Quantum Max Cut on a graph with 7 vertices and 13 edges

On 7 qubits, hᵢⱼ = (1 − SWAPᵢⱼ)/2 projects on a singlet. Bound the top eigenvalue λ of Σ hᵢⱼ over the 13 edges 1–2, 1–4, 2–3, 2–5, 2–6, 3–4, 3–5, 3–6, 4–5, 4–6, 5–6, 5–7, 6–7.

Bounds are rounded outwards (lower ones down, upper ones up). Percentages come from the printed bounds, and the share of λ that the matching achieves is rounded down.

Any state's score bounds λ from below. A maximum cut, {1,3,5,6} | {2,4,7}, misses 3–5, 3–6, 5–6, and scores 10/2 as a product state. Singlets on the matching 2–6, 3–4, 5–7 leave 1/4 on the other edges, and score 3 + 10/4 = 5.5.

From above, a star of d edges has Σh ≤ (d+1)/2, so the positive parts of 2⟨h⟩ − 1 form a fractional matching. Its dual, yᵢ + yⱼ ≥ 1 with y = 1/2 on every vertex, gives λ ≤ (13 + 3.5)/2 = 8.25.

Squares of Hermitian operators are nonnegative, and expand by h² = h and {hᵢⱼ, hᵢₖ} = (hᵢⱼ + hᵢₖ − hⱼₖ)/2. Images are under the 4 symmetries generated by (5 6) and (2 4).
  (3 − 2(h₁₂ + h₁₄))² = 9 − 6(h₁₂ + h₁₄) − 2h₂₄, weight 3
  (5 − 2(h₁₂ + h₂₅ + h₂₆) − 3h₂₃)² = 25 − 9(h₁₂ + h₂₅ + h₂₆) − 12h₂₃ − 3(h₁₃ + h₃₅ + h₃₆) − 2(h₁₅ + h₁₆ + h₅₆), weight 2, 2 images
  (5 − 2(h₂₅ + h₄₅ + h₅₇) − 3(h₃₅ + h₅₆))² = 25 − 6(h₂₅ + h₄₅ + h₅₇) − 7.5(h₃₅ + h₅₆) − 3(h₂₃ + h₂₆ + h₃₄ + h₃₇ + h₄₆ + h₆₇) − 2(h₂₄ + h₂₇ + h₄₇) − 4.5h₃₆, weight 2, 2 images
  (3 − 2(h₅₆ + h₅₇ + h₆₇))² = 9 − 6(h₅₆ + h₅₇ + h₆₇), weight 3
The weighted sum is ≥ 0, with constant 3×9 + 2×2×25 + 2×2×25 + 3×9 = 254. Dropping non-edges, each coefficient of −h should reach 36:
  1–2, 1–4: 3×6 + 2×9 = 36
  2–3, 3–4: 2×12 + 2×2×3 = 36
  2–5, 2–6, 4–5, 4–6: 2×9 + 2×6 + 2×3 = 36
  3–5, 3–6: 2×2×3 + 2×7.5 + 2×4.5 = 36
  5–6: 2×2×2 + 2×2×7.5 + 3×6 = 56
  5–7, 6–7: 2×6 + 2×3 + 3×6 = 36
So λ ≤ 254/36 < 7.0556.

Diagonalization certifies 6.58113 ≤ λ ≤ 6.58114. Measured from the lower end, the stars are 25% off and these squares 7.2%. At level k of a hierarchy, a semidefinite program finds the best sum of squares of degree-k polynomials in Paulis or swaps:
  Pauli level 1 (12 moments): λ ≤ 8.8751, 35% off
  swap level 1 (53 moments): λ ≤ 6.7008, 1.8% off
  Pauli level 2 (53 moments): λ ≤ 6.6325, 0.78% off
  swap level 2 (89 moments, 0.4 s): λ ≤ 6.58114, <0.001% off

Uncertified ⟨h⟩ at swap level 1 (in brackets, the top eigenstate), for one edge of each symmetry class: 0.73 (0.70) on 1–2, 0.40 (0.34) on 2–3, 0.55 (0.60) on 2–5, 0.40 (0.34) on 3–5, 0.001 (0.00) on 5–6, 0.73 (0.70) on 5–7. The relaxation puts 7.673 on the 21 pairs within {1…7}, where a total spin ≥ 1/2 allows (7 − 1)(7 + 3)/8 = 7.5. That constraint alone gives 6.6257, closing 63% of the gap.

Total spin 7/2 scores 0. For each lower total spin S, the top eigenvalue, and its bound from swap level 1 with ⟨hS²⟩ = S(S+1)⟨h⟩ imposed:
  S = 5/2, irrep [6,1], dimension 7 − 1 = 6: x/2 ≈ 3.225, where x² − 8x + 10 = 0; bound 3.225
  S = 3/2, irrep [5,2], dimension 21 − 7 = 14: x/2 ≈ 5.425, where x⁴ − 30x³ + 324x² − 1480x + 2376 = 0; bound 5.434
  S = 1/2, irrep [4,3], dimension 35 − 21 = 14: x/2 ≈ 6.581, where x² − 20x + 90 = 0; bound 6.596
Only S = 1/2 has a bound reaching λ.

By the printed squares alone, the matching achieves 5.5/7.0556 ≥ 77.9% of λ.